Exact dimer ground states of a spin-½ chain with two dimers per cell

Each cell n ∈ ℤ has spins aₙ, bₙ, cₙ and dₙ of length ½ (ħ = 1), in that order. With Tₙ = aₙ + bₙ and Uₙ = cₙ + dₙ,

H = D + λV, D = Σₙ [0.5 Tₙ² + Uₙ²], V = Σₙ [cₙ·Tₙ₊₁ + dₙ·Tₙ₊₁ + 2 bₙ·Uₙ].

Singlets on these dimers have energy 0. Bracket the range −λ₋ ≤ λ ≤ λ₊ in which no state is lower.

Bounds are rounded outwards (lower ones down, upper ones up). Percentages come from the printed bounds.

If C is a spin, or a sum of spins, outside a dimer of total spin T, and has length at most ℓ, then −r T²/2 ≤ C·T ≤ ℓ T²/2, with r = 1 for ℓ = ½ and ℓ + 1 otherwise, the triplet being the worst case. H ≥ 0 as long as each dimer's term in D pays for its terms in λV.

For λ > 0, the terms of V, grouped by dimer, obey (cₙ₋₁ + dₙ₋₁)·Tₙ ≥ −2 Tₙ²/2 and 2 bₙ·Uₙ ≥ −2 Uₙ²/2, so λ₊ ≥ 1/2. H is also the sum of the translates of

0.5 T₂² + U₁² + λ[c₁·T₂ + d₁·T₂ + 2 b₁·U₁],

which on b₁…b₂ first turns negative at |λ| = 0.8787 for total spin ½ and 1.8541 for 3/2 (and no sooner for any other), so λ₊ ≥ 0.878.

Any state with ⟨λV⟩ < 0 wins once |λ| > ⟨D⟩/|⟨V⟩|. Trial states that gained little or nothing are left out. As a product state that repeats every cell, couple b₁ with c₁ to a singlet, so that ⟨b₁·c₁⟩ = −3/4; likewise d₁ with a₂. Per cell this has ⟨D⟩ = 9/4 and ⟨V⟩ = −9/4, so λ₊ ≤ 1. The best state of a finite run, with singlets elsewhere, gives λ₊ ≤ 0.9750 on a₁…b₃ (total spin 0). Matrix-product states of bond dimension χ give λ₊ ≤ 2.8149/3.0879 ≤ 0.9116 (χ = 4) and 2.7943/3.0873 ≤ 0.9051 (χ = 8). Sharing each term among its copies in a cluster, equally or optimally, gives these lower bounds on λ₊:

best cluster tried of each length | equal shares | optimized | short of 0.9051 by | time
b₁…b₂ | 0.878 | 0.878 | 3.0% | 0.01 s
b₁…c₂ | 0.878 | 0.878 | 3.0% | 0.01 s
b₁…d₂ | 0.7999 | 0.892 | 1.4% | 0.02 s
b₁…a₃ | 0.7999 | 0.892 | 1.4% | 0.03 s
b₁…b₃ | 0.878 | 0.9017 | 0.38% | 0.06 s
b₁…c₃ | 0.878 | 0.9017 | 0.38% | 0.1 s
b₁…d₃ | 0.836 | 0.9018 | 0.36% | 0.6 s
b₁…a₄ | 0.836 | 0.9018 | 0.36% | 3 s

So 0.9018 ≤ λ₊ ≤ 0.9051. The lower bound comes from the row b₁…d₃, and the upper from the state with χ = 8, by separate certificates that are not printed.

For λ < 0, the terms of −V, grouped by dimer, obey −(cₙ₋₁ + dₙ₋₁)·Tₙ ≥ −Tₙ²/2 and −2 bₙ·Uₙ ≥ −Uₙ²/2, so λ₋ ≥ 1. H is also the sum of the translates of

0.5 T₂² + U₁² + λ[c₁·T₂ + d₁·T₂ + 2 b₁·U₁],

which on b₁…b₂ first turns negative at |λ| = 2.0000 for total spin 3/2 and 1.5000 for 5/2 (and no sooner for any other), so λ₋ ≥ 1.5.

As a product state that repeats every cell, point a₁, b₁, c₁, d₁ up. Per cell this has ⟨D⟩ = 3 and ⟨V⟩ = 2, so λ₋ ≤ 3/2. So λ₋ = 3/2 exactly.